The scattering length of the finite-range potential r²(1 − r⁶)² in the s wave, bounded by its Born series

In the continuum in three dimensions, H = −∇² + g v(r) (ħ = 1, mass ½), with v(r) = r²(1 − r⁶)² for r < 1 and v = 0 beyond. At zero energy and ℓ = 0 the radial function R approaches 1 − a/r. How tightly do N Born terms confine a at g = 60 and g = −6, and what changes with ℓ = 1?

Bounds are rounded outwards (lower ones down, upper ones up), as is the limit on the eigenvalues x, but coefficients in formulas go to the nearest. Percentages, except shares of μ, come from the printed numbers.

Expand R = Σ(−g)ⁿfₙ from the free solution f₀ = 1. Later orders are bounded and solve −fₙ₊₁″ − 2fₙ₊₁′/r = v fₙ with fₙ₊₁′(1) = −fₙ₊₁(1). Then a = m₀g − m₁g² + m₂g³ − …, with mₙ = fₙ₊₁(1).

v f₀ = r² − 2r⁸ + r¹⁴
f₁ = 9/80 − r⁴/20 + r¹⁰/55 − r¹⁶/272
m₀ = 72/935 ≈ 0.07700535
v f₁ = 9r²/80 − r⁶/20 − 9r⁸/40 + 13r¹²/110 + 9r¹⁴/80 − 1347r¹⁸/14960 + 191r²⁴/7480 − r³⁰/272
f₂ = 2442393/217817600 − 9r⁴/1600 + r⁸/1440 + 9r¹⁰/4400 − 13r¹⁴/23100 − 9r¹⁶/21760 + 449r²⁰/2094400 − 191r²⁶/5250960 + r³²/287232
m₁ = 6656/883575 ≈ 0.007533033
m₂ ≈ 0.0007421636, m₃ ≈ 0.00007314965, m₄ ≈ 7.210028×10⁻⁶, m₅ ≈ 7.106610×10⁻⁷

These are moments of a positive measure μ on the eigenvalues x of the Birman–Schwinger kernel K = √v (−∇²)⁻¹ √v, and a = ∫ g dμ/(1 + gx). Here Tr K = 9/80 = 0.1125, which exceeds each x, so 0 < x < 1/8.8. For g > −8.8, Jensen's inequality for dμ shows that (72g/935)/(1 + 832g/8505) is below a for repulsion and above it for attraction. For x dμ it gives a ≤ 72g/935 − (6656g²/883575)/(1 + 0.0985212g). For (1 − 8.8x)dμ, whose mean is (m₁ − 8.8m₂)/(m₀ − 8.8m₁) ≈ 0.0935162, it gives a ≥ 0.0605151g/(1 + 0.0935162g) + 0.0164902g/(1 + 5g/44). With m₀m₂ − m₁² ≈ 4.0397×10⁻⁷, m₀m₃ − m₁m₂ ≈ 4.2171×10⁻⁸ and m₁m₃ − m₂² ≈ 2.3192×10⁻¹⁰, the two-point Gauss rule sharpens the first formula to (72g/935 + 0.000505533g²)/(1 + 0.104390g + 0.000574085g²). Decimals are shown rounded, while these formulas, the Born sums and the bounds use unrounded ones. The tables use such rules for N moments, fixing nodes at the ends of the range as needed (Radau, Lobatto), and gaps are relative to a as found by direct integration.

At g = 60 the series diverges, its radius being below m₀/m₁ ≈ 10.22:
N | Born sum | lower | upper | gap
1 | 4.620 | 0.590 | 4.63 | 585%
2 | −22.50 | 0.672 | 1.152 | 70%
3 | 137.8 | 0.675 | 0.6965 | 3.1%
4 | −810.2 | 0.69026 | 0.6954 | 0.74%
5 | 4796 | 0.69029 | 0.690456 | 0.024%
6 | −28360 | 0.69043699 | 0.690453 | 0.0023%
Direct integration (uncertified) gives 0.69043742, so the upper bound has 97% of the slack at N = 4. The hard sphere's a ≤ 1 beats the upper bound up to N = 2.

At g = −6 the sector has no bound state, since 6 < 8.8:
N | Born sum | lower | upper | gap
1 | −0.4620 | −1.46 | −0.46 | 89%
2 | −0.7332 | −1.32 | −1.1185 | 18%
3 | −0.8935 | −1.139 | −1.12529 | 1.2%
4 | −0.9883 | −1.12604 | −1.1255402 | 0.044%
Direct integration (uncertified) gives −1.1255414, so the four-term sum misses by 12% and the Gauss rule by 0.00011%.

With ℓ = 1, R approaches r − a/r², R/r = Σ(−g)ⁿfₙ, f₀ = 1 and −fₙ₊₁″ − 4fₙ₊₁′/r = v fₙ with fₙ₊₁′(1) = −3fₙ₊₁(1):
v f₀ = r² − 2r⁸ + r¹⁴
f₁ = 3/80 − r⁴/28 + r¹⁰/65 − r¹⁶/304
m₀ = 24/1729 ≈ 0.01388086
m₁ = 377856/1078282205, m₂ ≈ 9.238357×10⁻⁶, m₃ ≈ 2.450631×10⁻⁷
Now Tr K = 3/80 = 0.0375 and Tr K² = 1845/2517424 ≈ 0.00073289, so 0 < x < 1/36. For g > −36, 0.00257000g/(1 + 0.0140987g) + 0.0113109g/(1 + g/36) ≤ a ≤ 24g/1729 − 0.000350424g²/(1 + 0.0263634g). At g = 60 that is 0.3380 ≤ a ≤ 0.3443, around the integrated 0.341906, a gap of 1.8% instead of 3.1%. The Gauss rule (24g/1729 + 0.0000689723g²)/(1 + 0.0302140g + 0.0000972101g²) gives a ≥ 0.341834. Numerically, the largest x is 1/37.65 instead of 1/10.15, and its share of μ 94% instead of 99%.